The three lowest ¹P° levels of Li⁺, with the repulsion screened at κ = 0.2

Two electrons move in continuous space around a fixed nucleus of charge 3. In atomic units,
H = p₁²/2 + p₂²/2 − 3/r₁ − 3/r₂ + exp(−0.2r₁₂)/r₁₂.
The ¹P° sector has L = 1, odd parity and symmetry in the positions of 1 and 2. Its continuum starts at E∞ = −4.5, the 1s energy of Li²⁺. Enclose its lowest levels E₁ ≤ E₂ ≤ E₃, relative to the binding energies Bₖ = E∞ − Eₖ, taking the bound on E₄ from a homotopy.

Bounds and the final ranges are rounded outwards (lower ends down, upper ends up), but Ritz values along the path to the nearest. Gaps, shortfalls and margins come from the printed numbers, unless stated otherwise.

The start. Dropping exp(−0.2r₁₂)/r₁₂ leaves the hydrogenic H(0), whose lowest ¹P° levels are at least −5.6250 (1s2p), −5.0000 (1s3p), −4.7813 (1s4p), −4.6800 (1s5p), −4.6250 (1s6p), −4.5919 (1s7p), −4.5704 (1s8p), −4.5556 (1s9p), −4.5450 (1s10p) and −4.5372 (1s11p).

The homotopy. H(t) = H(0) + t × exp(−0.2r₁₂)/r₁₂ increases with t, so a lower bound on a level holds for all later t. Each step picks a t at which level j is still under the known bound ρ on level j + 1, and bounds level j by Temple's inequality, Eⱼ ≥ ⟨H⟩ − σ²/(ρ − ⟨H⟩), for a function of 170 terms with variance σ². It starts from H(0)'s level 6, and rounds each bound down:
t | known | ⟨H(t)⟩ | σ² | new
1 | E₆ ≥ −4.5919 | −4.60487 | 2.32e-6 | E₅ ≥ −4.6051
1 | E₅ ≥ −4.6051 | −4.64244 | 9.71e-5 | E₄ ≥ −4.6451
So the index falls from 6 to 4, and that level's Ritz value at t = 1 is −4.6450.

The lowest Ritz values along the path, in the homotopy's space of 170 terms:
t | E₁ | E₂ | E₃ | E₄ | E₅
0 | −5.6250 | −5.0000 | −4.7813 | −4.6800 | −4.6250
0.25 | −5.4817 | −4.9522 | −4.7613 | −4.6702 | −4.6195
0.5 | −5.3557 | −4.9097 | −4.7432 | −4.6611 | −4.6144
0.75 | −5.2460 | −4.8724 | −4.7269 | −4.6527 | −4.6095
1 | −5.1512 | −4.8397 | −4.7123 | −4.6450 | −4.6049

Temple and Lehmann. Take the bound on E₄ as ρ = −4.6451. No level lies between E₃ and ρ, so (H − E₃)(H + 4.6451) ≥ 0. Any ψ with ⟨H⟩ < −4.6451 and variance σ² then gives E₃ ≥ ⟨H⟩ − σ²/(−4.6451 − ⟨H⟩). Temple's bound uses the third Rayleigh–Ritz function, and Lehmann's the function that maximizes the right-hand side, among
ψ = [w₂P(Ω) + w₁P(Ω − 2)] exp(−3r₁ − 0.5r₂) + w₂P(Ω − 2) exp(−4.5r₁ − 4.5r₂) + (1 ↔ 2),
where wⱼ = xⱼ + iyⱼ, and each P(n) is any polynomial of degree n in r₁, r₂, r₁₂ (absent for n < 0). The table gives the Ritz upper bound, that function's variance, the two lower bounds, and the gap from Lehmann to Ritz.
Ω | terms | Ritz | σ² | Temple | Lehmann | gap/B₃ | seconds
1 | 4 | −0.33 | 7.13 | – | – | – | 0.01
2 | 12 | −4.706 | 0.00606 | −4.806 | −4.758 | 0.24 | 0.04
3 | 28 | −4.7116 | 0.00855 | −4.85 | −4.7205 | 0.042 | 0.07
4 | 55 | −4.7119 | 0.00413 | −4.774 | −4.7134 | 0.0071 | 0.2
5 | 96 | −4.71221 | 9.69e-4 | −4.727 | −4.71252 | 0.0015 | 0.6
6 | 154 | −4.71226 | 1.65e-4 | −4.7148 | −4.71245 | 8.9e-4 | 1
Up to Ω = 1 the Ritz value exceeds −4.6451, so no lower bound is given. Interval arithmetic certifies −4.71245 ≤ E₃ ≤ −4.71226, and the upper bound gives the scale B₃ ≈ 0.2123.

A certificate of 10 terms:
ψ = (1 + 0.049r₁₂ − 0.19r₂² − 0.016r₂r₁₂ + 0.025r₂³ + 0.00039r₁₂³) w₂ exp(−3r₁ − 0.5r₂) + (−0.039r₂ + 0.04r₁₂) w₁ exp(−3r₁ − 0.5r₂) + (1.6r₁ + 2r₁₂) w₂ exp(−4.5r₁ − 4.5r₂) + (1 ↔ 2)
has ⟨H⟩ ≈ −4.69377 and σ² ≈ 0.00137. Subtracting 0.00137/0.04867 gives E₃ ≥ −4.7220, which is 0.046 B₃ short of the upper bound. Refitting without each term in turn, with unrounded coefficients, multiplies the shortfall by 4.2, 1.1, 7.6, 1.1, 11, 1.1, 1.1, 1.1, 1.1, 1.2.

Uncertified moments of three trial functions for E₃, where a cusp is the mean logarithmic slope of ψ at contact:
function | Ritz, Ω = 2 | Lehmann, Ω = 2 | Ritz, Ω = 6
⟨r₁⟩ = ⟨r₂⟩ | 6.102 | 6.131 | 5.194
⟨r₁₂⟩ | 11.71 | 11.77 | 9.904
⟨1/r₁₂⟩ | 0.1176 | 0.09676 | 0.1478
cusp in r₁ (Kato's value: −3) | −2.999 | −3.000 | −3.000

Level 2. The lower bound on E₃, rounded down, now serves as ρ = −4.713, with
ψ = [w₂P(Ω) + w₁P(Ω − 2)] exp(−3r₁ − 1.1r₂) + w₂P(Ω − 2) exp(−4.5r₁ − 4.5r₂) + (1 ↔ 2).
Ω | terms | Ritz | σ² | Temple | Lehmann | gap/B₂ | seconds
1 | 4 | −4.63 | 0.381 | – | – | – | 0.02
2 | 12 | −4.819 | 0.0587 | −5.38 | −4.99 | 0.50 | 0.05
3 | 28 | −4.837 | 0.0116 | −4.931 | −4.852 | 0.044 | 0.1
4 | 55 | −4.8395 | 0.00114 | −4.8486 | −4.8409 | 0.0041 | 0.2
5 | 96 | −4.83967 | 9.69e-5 | −4.84044 | −4.83981 | 4.1e-4 | 0.6
6 | 154 | −4.8396805 | 4.90e-6 | −4.839720 | −4.8396906 | 3.0e-5 | 2
Up to Ω = 1 the Ritz value exceeds −4.713, so no lower bound is given. So −4.8396906 ≤ E₂ ≤ −4.8396805, and the upper bound gives the scale B₂ ≈ 0.3397.

A certificate of 9 terms:
ψ = (1 + 0.22r₁₂ − 0.16r₁r₂ + 0.16r₁r₁₂ − 0.066r₁₂² − 0.062r₂³ + 0.024r₁r₂² + 0.0087r₂r₁₂² − 0.023r₁r₁₂²) w₂ exp(−3r₁ − 1.1r₂) + (1 ↔ 2)
has ⟨H⟩ ≈ −4.8320 and σ² ≈ 0.00589. Subtracting 0.00589/0.119 gives E₂ ≥ −4.882, which is 0.12 B₂ short of the upper bound. Refitted without each term in turn, the shortfall grows by factors of 4.9, 2.2, 1.5, 1.5, 1.6, 7.9, 1.2, 1.3, 1.2.

What mattered for E₂. With the space at Ω = 5 restricted in one way at a time, the unrounded bounds lie this far from the unrounded Ritz value at Ω = 6, in units of B₂:
restriction | terms | Ritz above | Lehmann below
full space | 96 | 1.9e-5 | 3.6e-4
without exp(−4.5r₁ − 4.5r₂) | 76 | 6.4e-5 | 0.0033
no r₁₂ in P | 41 | 0.0032 | 0.070
even powers of r₁₂ in P | 60 | 6.5e-4 | 0.061
P linear in r₁₂ | 68 | 8.1e-5 | 0.015
P quadratic in r₁₂ | 84 | 2.1e-5 | 0.0013
only the factor w₂ | 76 | 2.1e-5 | 4.2e-4

Level 1. The lower bound on E₂, rounded down, now serves as ρ = −4.84, with
ψ = [w₂P(Ω) + w₁P(Ω − 2)] exp(−3r₁ − 1.7r₂) + w₂P(Ω − 2) exp(−4.5r₁ − 4.5r₂) + (1 ↔ 2).
Ω | terms | Ritz | σ² | Temple | Lehmann | gap/B₁ | seconds
0 | 1 | −4.89 | 0.740 | −20 | −20 | 23 | 0.01
1 | 4 | −5.11 | 0.110 | −5.52 | −5.37 | 0.40 | 0.02
2 | 12 | −5.1477 | 0.0230 | −5.223 | −5.161 | 0.020 | 0.05
3 | 28 | −5.1509 | 0.00318 | −5.162 | −5.1524 | 0.0023 | 0.1
4 | 55 | −5.151216 | 2.58e-4 | −5.15205 | −5.15137 | 2.4e-4 | 0.3
5 | 96 | −5.151229 | 1.97e-5 | −5.151293 | −5.151246 | 2.6e-5 | 0.7
6 | 154 | −5.15122996 | 1.29e-6 | −5.1512342 | −5.1512315 | 2.4e-6 | 2
At Ω = 2, by the unrounded values, Lehmann gives up about 0.0038 in ⟨H⟩ to cut σ² from 0.0230 to 0.00487. So −5.1512315 ≤ E₁ ≤ −5.15122996, and the upper bound gives the scale B₁ ≈ 0.6512.

A certificate of 8 terms:
ψ = (1 + 0.74r₂ + 0.46r₁₂ − 0.25r₁r₂ + 0.24r₁r₁₂ − 0.15r₁₂² + 0.22r₂³ + 0.019r₁₂³) w₂ exp(−3r₁ − 1.7r₂) + (1 ↔ 2)
has ⟨H⟩ ≈ −5.15020 and σ² ≈ 0.003036. Subtracting 0.003036/0.3102 gives E₁ ≥ −5.1600, which is 0.013 B₁ short of the upper bound. Refitted without each term in turn, the shortfall grows by factors of 17, 6.0, 4.6, 2.6, 2.6, 1.9, 14, 1.3.

Where the slack in E₁ is. By quadrature, each range of the larger distance holds these shares of the Ritz function's probability and variance:
max(r₁, r₂) | probability at Ω = 5 | σ² at Ω = 2 | σ² at Ω = 5
below 0.2 | < 0.1% | 12.1% | 22.9%
0.2 to 0.6 | 0.5% | 48.7% | 18.0%
0.6 to 3 | 72.6% | 33.1% | 43.8%
3 to 6 | 26.3% | 5.7% | 11.2%
above 6 | 0.6% | 0.4% | 4.1%

What the starting level buys:
start at t = 0 | steps in t | E₄ ≥ | margin over E₃'s upper bound, in B₃
E₄ ≥ −4.68 | none | −4.68 | 0.15
E₅ ≥ −4.625 | 1 | −4.6452 | 0.32
E₆ ≥ −4.5919 | 1, 1 | −4.6451 | 0.32
E₇ ≥ −4.5704 | 1, 1, 1 | −4.6451 | 0.32
E₈ ≥ −4.5556 | 1, 1, 1, 1 | −4.6451 | 0.32
E₉ ≥ −4.545 | 1, 1, 1, 1, 1 | −4.6451 | 0.32
E₁₀ ≥ −4.5372 | 1, 1, 1, 1, 1, 1 | −4.6451 | 0.32

What follows. One unit of energy is about 27.211 eV, and the approximate values come from the lower ends. The last 2 columns show how far each lower bound falls short of the best upper one, divided by that level's scale.
k | Bₖ | ≈ Bₖ in eV | H(0) | Lehmann
1 | 0.65122996 to 0.65123150 | 17.7 | 0.73 | 2.4e-6
2 | 0.3396805 to 0.3396906 | 9.24 | 0.47 | 3.0e-5
3 | 0.21226 to 0.21245 | 5.78 | 0.33 | 8.9e-4
The fourth ¹P° level is bound by at most 0.15.